A donor in a prolate valley and a magnetic field

The masses along x, y and z are 1, 1 and 5. In effective atomic units H = ½(p_x + A_x)² + ½(p_y + A_y)² + 0.1p_z² − 1/r, with A = 0.025(−y, x, 0) for a field B = 0.05. Enclose E, the second level with L_z = m = −1 and even parity under z → −z, in the 3D continuum.

Bounds are rounded outwards (lower ones down, upper ones up). Gaps and percentages come from the printed numbers.

Without the attraction the spectrum starts at E₀ = 0.025, the lowest Landau level.

Lowering every inverse mass to 0.2 and dropping the harmonic term leaves a Coulomb level with n = 3, so E ≥ −1/(2·0.2·3²) − 0.025 ≥ −0.3028.

To prove E ≥ ε, show that H − ε has at most one negative eigenvalue. For a share t of the kinetic energy, write H − ε = [t(p² + λ²)/2 − 1/r] + W. The bracket is diagonal in the Sturmians, which are Coulomb functions with the common exponent λ and ⟨1/r⟩ = 1. Its entries are tλn − 1, with n = radial nodes + ℓ + 1, so only the first few are negative. W is a sum of squares ‖Xψ‖². Projecting each Xψ on a few Sturmians can only lower it, and leaves a finite matrix (Bazley–Fox).

Take t = 0.2, λ = 1.3 and ε = −0.1541, so that W = 0.4|p_x − ip_y − 0.025i(x − iy)|² + 0.0000625(x² + y²) + 0.0001 in this sector, where |X|² means X†X. Drop the last term, which is positive. Let c₁ to c₈ be ψ's coefficients on (nℓ) = 2p, 3p, 4p, 4f, 5p, 5f, 6p, 6f. The bracket is nonnegative on all others, and on these it gives
  −0.48c₁² − 0.22c₂² + 0.04c₃² + 0.04c₄² + 0.3c₅² + 0.3c₆² + 0.56c₇² + 0.56c₈².
Projected on n ≤ 4, the term in |p_x − ip_y − 0.025i(x − iy)|² adds
  0.7322(c₁ + 0.4450c₂ − 0.3272c₃ + 0.4174c₄ − 0.2007c₅ + 0.1529c₆ + 0.007103c₇ − 0.004650c₈)²
  + 0.6596(c₂ + 0.1274c₃ − 0.03164c₄ − 0.5623c₅ + 0.4299c₆ + 0.01892c₇ − 0.01239c₈)².
The term in x² + y² adds
  3.414e-4(c₁ − (3/2)c₂ + (3√10/10)c₃ − (2√15/15)c₄ − (√5/10)c₅ + (√30/30)c₆)²
  + 5.974e-4(c₂ − (3√10/5)c₃ + (8√15/105)c₄ + (3√5/5)c₅ − 0.5738c₆ − (2√35/35)c₇ + (2√15/35)c₈)²
  + 3.129e-4(c₃ − (25√2/22)c₅ + (2√14/11)c₇)²
  + 3.576e-4(c₄ − (29√2/44)c₆ + (3/11)c₈)²
  + 4.526e-5(c₅ − (2√7/7)c₇)²
  + 2.095e-4(c₆ − (√2/3)c₈)².
The sum has the diagonal 0.253, 0.586, 0.132, 0.169, 0.540, 0.440, 0.561, 0.560. Eliminating c₈ down to c₁ gives the pivots 0.560, 0.561, 0.440, 0.464, 0.163, 0.066, 0.113, −0.406. With only one negative pivot, E ≥ −0.1541.

Now every square is projected on n ≤ N + 1 and ℓ ≤ max ℓ + 1. The upper bound is Rayleigh–Ritz's on n ≤ N, with its own λ, and both are checked in interval arithmetic.
N | max ℓ | functions | λ | t | lower | upper | gap/binding | seconds, given λ
3 | 2 | 2 | 1.2 | 0.2 | −0.145 | −0.064 | 0.71 | 0.05
4 | 3 | 4 | 1.2 | 0.185 | −0.119 | −0.0803 | 0.34 | 0.05
6 | 5 | 9 | 1 | 0.2 | −0.0915 | −0.0872 | 0.038 | 0.05
8 | 7 | 16 | 1.2 | 0.148 | −0.08937 | −0.08877 | 0.0053 | 0.06
11 | 10 | 30 | 1.2 | 0.14 | −0.089114 | −0.089036 | 6.8e-4 | 0.06
15 | 14 | 56 | 1.5 | 0.097 | −0.0890804 | −0.08907761 | 2.4e-5 | 0.06
21 | 18 | 108 | 2 | 0.055 | −0.08907866 | −0.089078528 | 1.2e-6 | 0.09
29 | 22 | 198 | 2.5 | 0.035 | −0.089078556 | −0.089078543 | 1.1e-7 | 0.2
The binding energy obeys 0.114078543 ≤ E₀ − E ≤ 0.114078556, and relative gaps use its lower end. The earlier lower bounds fall short of the best upper one by 187% (heaviest mass) and 57% (the worked projection).

At N = 15 and ε = −0.0890804, W = 0.4515|p_x − ip_y − 0.025i(x − iy)|² + 0.0000303125(x² + y²) + 0.0515p_z² + 0.0001054. Without the term in |p_x − ip_y − 0.025i(x − iy)|², the bound is −0.48; without x² + y², the bound is −0.0903; without p_z², the bound is −0.110.

Keeping only the lowest angular momenta, at N = 15 and the same λ, with t searched afresh:
max ℓ | its weight in ψ at N = 29 (uncertified) | lower | upper
1 | 0.6659 | −0.152 | −0.066
3 | 0.2583 | −0.108 | −0.0818
5 | 0.0653 | −0.0908 | −0.0875
7 | 0.0093 | −0.08925 | −0.08882
9 | 0.0011 | −0.089097 | −0.089043

The best Ritz function's moments (uncertified) are ⟨1/r⟩ ≈ 0.177, ⟨x² + y²⟩ ≈ 39.2, ⟨z²⟩ ≈ 16.7, ⟨p_x² + p_y²⟩ ≈ 0.147 and ⟨p_z²⟩ ≈ 0.271.

Other levels, bounded the same way:
sector | level | lower | upper | level − E ≥ | ≤
m = 0, even in z | 1 | −0.79075 | −0.79073 | −0.70168 | −0.70165
m = 0, odd in z | 1 | −0.29209 | −0.29208 | −0.20302 | −0.20300
m = −1, odd in z | 1 | −0.11405 | −0.11403 | −0.02498 | −0.02495
m = −1, even in z | 1 | −0.18117 | −0.18114 | −0.09210 | −0.09206

Varying B:
B | E₀ | binding at least | at most
0.015 | 0.0075 | 0.09228 | 0.09229
0.035 | 0.0175 | 0.10584 | 0.10585
0.05 | 0.025 | 0.11407 | 0.11408
0.07 | 0.035 | 0.12350 | 0.12351